When does the tail 1/r⁶ + 1/r⁸ outside a hard core first bind in the s wave? Pointwise and averaged bounds

Take H = −∇² − g v(r) (ħ = 1, mass ½) in the continuum in three dimensions, with v(r) = 1/r⁶ + 1/r⁸ outside a hard core at r = 1, where the wavefunction vanishes. Bound states with ℓ = 0 appear at g = g₁, g₂, …. Write the radial function at zero energy as f/r, and bound g₁ by iterating from f₀ = 1 − 1/r. Compare the start 1 − 1/r⁴, and the case of ℓ = 1.

Bounds are rounded outwards (lower ones down, upper ones up), and Temple's parameter ρ is rounded down. Errors and gaps come from the printed numbers.

Let h = Gf be the bounded solution of −h″ = v f with h(1) = 0. G has a positive kernel and eigenvalues 1/gⱼ, so g₁ lies between the extremes of f/Gf for any positive f (Collatz–Wielandt). Put fₙ₊₁ = Gfₙ.

v f₀ = 1/r⁶ − 1/r⁷ + 1/r⁸ − 1/r⁹
f₁ = 19/840 − 1/(20r⁴) + 1/(30r⁵) − 1/(42r⁶) + 1/(56r⁷)
f₀/f₁ has an interior minimum just above 18.5 at r ≈ 1.1, and has its maximum 1/(19/840) = 840/19 ≈ 44.211 at r = ∞.
v f₁ = 19/(840r⁶) + 19/(840r⁸) − 1/(20r¹⁰) + 1/(30r¹¹) − 31/(420r¹²) + 43/(840r¹³) − 1/(42r¹⁴) + 1/(56r¹⁵)
f₂ = 152521/151351200 − 19/(16800r⁴) − 19/(35280r⁶) + 1/(1440r⁸) − 1/(2700r⁹) + 31/(46200r¹⁰) − 43/(110880r¹¹) + 1/(6552r¹²) − 1/(10192r¹³)
f₁/f₂ has its minimum, from the slopes, (43/840)/(127781/50450400) = 2582580/127781 ≈ 20.211 at r = 1, and has its maximum (19/840)/(152521/151351200) = 3423420/152521 ≈ 22.446 at r = ∞. Then f₃ and f₄ are found in the same way, but not written out.

G is symmetric, so aᵢ₊ⱼ = ∫₁^∞ v fᵢ fⱼ dr depends only on i + j, and each aₖ/aₖ₊₁ is a Rayleigh quotient above g₁.
a₀ = 1/5 − 1/3 + 2/7 − 1/4 + 1/9 = 17/1260 ≈ 0.01349206
a₁ = 63421/100900800 ≈ 0.0006285480, a₀/a₁ = 1361360/63421 ≈ 21.46545
a₂ ≈ 0.000029805855, a₁/a₂ ≈ 21.08807
a₃ ≈ 1.4179439×10⁻⁶, a₂/a₃ ≈ 21.02048
a₄ ≈ 6.7499750×10⁻⁸, a₃/a₄ ≈ 21.00665

Temple's inequality needs a number ρ ≤ g₂. Here Tr G = ∫₁^∞ r v (1 − 1/r) dr = 31/420 ≈ 0.073810, so g₁ ≤ a₁/a₂ ≤ 21.09 gives g₂ ≥ 1/(31/420 − 1/21.09) ≥ 37.8. With ρ = 37.8, g₁ ≥ (ρaₖ₊₁ − aₖ)/(ρaₖ₊₂ − aₖ₊₁) if the numerator is positive, and k = 0 gives about 0.0102671/0.000498113. The row for fₙ gives the extremes of fₙ₋₁/fₙ, and then Temple's lower and Rayleigh's upper bound from the unrounded moments up to a₂ₙ, each pair with its relative gap.

iterate | least ratio | greatest | gap/g₁ | Temple | Rayleigh | gap/g₁
f₁ | 18.5 | 44.3 | 123% | 20.61 | 21.089 | 2.3%
f₂ | 20.21 | 22.5 | 11% | 20.989 | 21.0067 | 0.084%
f₃ | 20.78 | 21.25 | 2.2% | 21.00221 | 21.00303 | 0.0039%
f₄ | 20.951 | 21.053 | 0.49% | 21.002812 | 21.0028531 | 0.00020%

A validated node count gives 21.00284390 < g₁ < 21.00284391, and g₂ ≈ 94.29. Measured from the middle of that interval, the last step divided the least ratio's error by 4.3 and Rayleigh's by 20. Knowing g₂ ≥ 94.2 would raise Temple's bound at f₂ to 21.00268, and cut its error from 0.066% to 0.00078%.

Starting instead from f₀ = 1 − 1/r⁴:
v f₀ = 1/r⁶ + 1/r⁸ − 1/r¹⁰ − 1/r¹²
f₁ = 1409/27720 − 1/(20r⁴) − 1/(42r⁶) + 1/(72r⁸) + 1/(110r¹⁰)
f₀/f₁ has an interior minimum just above 19.6 at r ≈ 6.5, and has its maximum, from the slopes, 4/(488/3465) = 3465/122 ≈ 28.402 at r = 1.
v f₁ = 1409/(27720r⁶) + 1409/(27720r⁸) − 1/(20r¹⁰) − 31/(420r¹²) − 5/(504r¹⁴) + 91/(3960r¹⁶) + 1/(110r¹⁸)
f₂ = 1057291/428828400 − 1409/(554400r⁴) − 1409/(1164240r⁶) + 1/(1440r⁸) + 31/(46200r¹⁰) + 5/(78624r¹²) − 13/(118800r¹⁴) − 1/(29920r¹⁶)
f₁/f₂ has its minimum (1409/27720)/(1057291/428828400) = 21797230/1057291 ≈ 20.616 at r = ∞, and has its maximum, from the slopes, (488/3465)/(519856/80405325) = 1415505/64982 ≈ 21.783 at r = 1. Indeed f₁ − (21797230/1057291)f₂ = z⁴(1 − z²)(60179595 + 88836545z² + 78088280z⁴ − 41046988z⁶ − 73982363z⁸ − 17309565z¹⁰)/25121234160 ≥ 0, with z = 1/r.
a₀ = 1/5 + 1/7 − 2/9 − 2/11 + 1/13 + 1/15 = 3712/45045 ≈ 0.08240648
a₁ = 2315968/593107515 ≈ 0.003904803, a₀/a₁ = 763686/36187 ≈ 21.10388
a₂ ≈ 0.00018573517, a₁/a₂ ≈ 21.02350
So a₁/a₂ gives g₁ ≤ 21.024, an error of 0.10% instead of 0.41%, and f₁/f₂ lies between 20.61 and 21.79, a gap of 5.6% instead of 11%.

For ℓ = 1, the radial function is f/r², −h″ + 2h′/r = v f with h(1) = 0, and aᵢ₊ⱼ = ∫₁^∞ v fᵢ fⱼ dr/r². From f₀ = 1 − 1/r:
v f₀ = 1/r⁶ − 1/r⁷ + 1/r⁸ − 1/r⁹
f₁ = 113/7560 − 1/(28r⁴) + 1/(40r⁵) − 1/(54r⁶) + 1/(70r⁷)
f₀/f₁ has an interior minimum just above 29.9 at r ≈ 1.2, and has its maximum 1/(113/7560) = 7560/113 ≈ 66.903 at r = ∞.
v f₁ = 113/(7560r⁶) + 113/(7560r⁸) − 1/(28r¹⁰) + 1/(40r¹¹) − 41/(756r¹²) + 11/(280r¹³) − 1/(54r¹⁴) + 1/(70r¹⁵)
f₂ = 4495/10216206 − 113/(211680r⁴) − 113/(408240r⁶) + 1/(2464r⁸) − 1/(4320r⁹) + 41/(98280r¹⁰) − 1/(3920r¹¹) + 1/(9720r¹²) − 1/(14560r¹³)
f₁/f₂ has an interior minimum just above 31.22 at r ≈ 1.1, and has its maximum (113/7560)/(4495/10216206) = 3054051/89900 ≈ 33.972 at r = ∞.
a₀ = 1/7 − 1/4 + 2/9 − 1/5 + 1/11 = 83/13860 ≈ 0.005988456
a₁ ≈ 0.00018713764, a₀/a₁ = 277346160/8666993 ≈ 32.00028
a₂ ≈ 5.8856776×10⁻⁶, a₁/a₂ ≈ 31.79543
a₃ ≈ 1.8534664×10⁻⁷, a₂/a₃ ≈ 31.75497
a₄ ≈ 5.8384863×10⁻⁹, a₃/a₄ ≈ 31.74567
Tr G = 41/756 ≈ 0.054233 and g₁ ≤ a₁/a₂ ≤ 31.8 allow ρ = 43.8. Temple's quotient at f₂ is about (2.23251×10⁻⁶)/(7.03791×10⁻⁸), so the moments give 31.721 ≤ g₁ ≤ 31.7457, while f₁/f₂ lies between 31.22 and 34.0. These gaps are 0.078% and 8.8% of the node count's g₁ ≈ 31.74.